Casimir bounds for Cr₇ as a ring of 7 with third-neighbour bonds

All 7 sites are Cr³⁺ (s = 3/2). H = Σ J Sᵢ·Sⱼ over 14 bonds (model values, cm⁻¹):
J = 20 on 1–2, 1–7, 2–3, 3–4, 4–5, 5–6, 6–7
J = 8 on 1–4, 1–5, 2–5, 2–6, 3–6, 3–7, 4–7
Bound E₀, the lowest of its 16,384 energies, by splitting H into solvable pieces.

Bounds are rounded outwards (lower ones down, upper ones up). Gaps, the slack and its shares come from the printed numbers.

If H is a sum of pieces, E₀ is at least the sum of their lowest eigenvalues. S(A) sums the spins on the sites A, so S(A)² = Σ s(s+1) + 2Σ Sᵢ·Sⱼ. Two such spins of sizes a and b, coupled to c (written a ⊗ b → c), have S(A)·S(B) = [c(c+1) − a(a+1) − b(b+1)]/2. Images are under the 14 symmetries generated by (2 7)(3 6)(4 5) and (1 2 3 4 5 6 7).

Minimizing each bond, E₀ ≥ −7×20×(3/2)×(3/2 + 1) − 7×8×(3/2)×(3/2 + 1) = −735. That would need S₁·S(2,4,5,7) = −4×3.75 = −15, below its minimum −10.5.

A star is a site with some of its neighbours. A linear program shares the couplings among stars:
  4 S₁·S(2,4,5,7) ≥ −4×(3/2)×(6 + 1) = −42 [7 images]
  6 S₁·S(2,7) ≥ −6×(3/2)×(3 + 1) = −36; likewise S₂·S(1,3), S₃·S(2,4), S₄·S(3,5), S₅·S(4,6), S₆·S(5,7) and S₇·S(1,6)
Pairs in several pieces get their full J: 2×6 + 2×4 = 20 on 1–2; 2×4 = 8 on 1–4 (and pairs equivalent by symmetry). So E₀ ≥ −7×42 − 7×36 = −546. No weights do better: ⟨Sᵢ·Sⱼ⟩ = −3 on 1–2, 1–7, 2–3, 3–4, 4–5, 5–6, 6–7; −2.25 on 1–4, 1–5, 2–5, 2–6, 3–6, 3–7, 4–7 obeys all such inequalities at this energy. But it makes S(1,2,5)² = 11.25 + 2×(−3 − 2×2.25) = −3.75, below its minimum 0.75.

Adding triangles:
  8 S₁·S(2,7) ≥ −8×(3/2)×(3 + 1) = −48; likewise S₂·S(1,3), S₃·S(2,4), S₄·S(3,5), S₅·S(4,6), S₆·S(5,7) and S₇·S(1,6)
  2 S(1,2,5)² ≥ 2×(1/2)×(3/2) = 1.5; likewise S(1,4,5)², S(1,4,7)², S(2,3,6)², S(2,5,6)², S(3,4,7)² and S(3,6,7)²
Pairs in several pieces get their full J: 2×8 + 4 = 20 on 1–2; 2×4 = 8 on 1–4 (and pairs equivalent by symmetry). Subtract the squares' s(s+1) terms, 42×3.75 = 157.5. So E₀ ≥ −7×48 + 7×1.5 − 157.5 = −483. Bicliques such as S(1,3)·S(2,4,7) gain nothing.

S(A)², S(B)² and S(A)·S(B) commute, so mixed pieces are solvable too, bonded or not:
  (364/67) S(1…7)² ≥ (364/67)×(1/2)×(3/2) = 273/67
  −(272/67) S₁·S(3,4,5,6) + (102/67) S(3,4,5,6)² is least at 3/2 ⊗ 2 → 7/2: −(272/67)×3 + (102/67)×6 = −204/67 [7 images]
  −(296/67) S₁·S(3,6) + (74/67) S(3,6)² is least at 3/2 ⊗ 3 → 9/2: −(296/67)×(9/2) + (74/67)×12 = −444/67 [7 images]
Pairs in several pieces get their full J: 728/67 + 3×204/67 = 20 on 1–2; 728/67 + 2×204/67 − 2×272/67 − 2×296/67 = 0 on 1–3; 728/67 + 204/67 + 148/67 − 2×272/67 = 8 on 1–4 (and pairs equivalent by symmetry). Subtract the squares' s(s+1) terms, (6440/67)×(15/4) = 24150/67. So E₀ ≥ 273/67 − 7×204/67 − 7×444/67 − 24150/67 = −28413/67.

Any state's mean energy bounds E₀ from above. A collinear state with 2, 4, 6 down frustrates 1–5, 1–7, 2–6, 3–7 and gives −6×45 − 4×18 + 3×18 + 45 = −243. In a coupled state Sᵢ acts as gᵢS(A) (projection theorem), with g = 1 at first. Joining A to B adds the energy K times the product S(A)·S(B), where K = Σ J gᵢgⱼ over the bonds between them:
  Align S(2,4) to 3: g = 1/2.
  Align S(5,7) to 3: g = 1/2.
  S(5,7) with S₆, 3 ⊗ 3/2 → 3/2: product (3.75 − 12 − 3.75)/2 = −6, K = 2×20×(1/2) = 20, energy −120; g scales by (12 − 6)/3.75 = 8/5 and −3/5.
  S(2,4) with S₃, 3 ⊗ 3/2 → 3/2: product (3.75 − 12 − 3.75)/2 = −6, K = 2×20×(1/2) = 20, energy −120; g scales by (12 − 6)/3.75 = 8/5 and −3/5.
  S(2,3,4) with S(5,6,7), 3/2 ⊗ 3/2 → 2: product (6 − 3.75 − 3.75)/2 = −0.75, K = 2×8×(4/5)×(4/5) + 2×8×(−3/5)×(4/5) + 8×(−3/5)×(−3/5) + 20×(4/5)×(4/5) = 18.24, energy −13.68; g scales by 1/2 and 1/2.
  S₁ with S(2…7), 3/2 ⊗ 2 → 1/2: product (0.75 − 3.75 − 6)/2 = −4.5, K = 2×20×(2/5) + 2×8×(2/5) = 22.4, energy −100.8.
So E₀ ≤ −2×120 − 13.68 − 100.8 = −354.48, with S = 1/2.

method | certified E₀ | relative gap to −402.21
14 bonds | ≥ −735.00 | 83%
+ 77 stars | ≥ −546.00 | 36%
+ 7 triangles | ≥ −483.00 | 20%
+ 21 bicliques | ≥ −483.00 | 20%
15 pieces as above | ≥ −424.08 | 5.4%
SDP, ⟨O†O⟩ ≥ 0 for O linear in the spins (3 moments, <0.1 s) | ≥ −519.74 | 29%
SDP, O quadratic (27 moments, <0.1 s) | ≥ −413.31 | 2.8%
collinear | ≤ −243.00 | 40%
coupled | ≤ −354.48 | 12%
diagonalization (blocks ≤ 426, 0.2 s) | −402.22 to −402.21 | 0

Uncertified ⟨Sᵢ·Sⱼ⟩, averaged over images, in one of the degenerate ground states (coupled state in brackets): −2.65 (−2.30) on 1–2, −0.55 (−0.59) on 1–4. The last split's slack, −402.21 + 424.08 = 21.87, divides among its pieces by how far their means in that state (from unrounded correlations) exceed their minima:
piece | mean | minimum | share with images
−(272/67) S₁·S(3,4,5,6) + (102/67) S(3,4,5,6)² | −1.39 | −204/67 | 53%
−(296/67) S₁·S(3,6) + (74/67) S(3,6)² | −5.16 | −444/67 | 47%
(364/67) S(1…7)² | 273/67 | 273/67 | 0%

Diagonalization finds S = 1/2 for the ground state. It puts other total spins, led by 3/2, above −377.54, so at least 24.67 cm⁻¹ higher.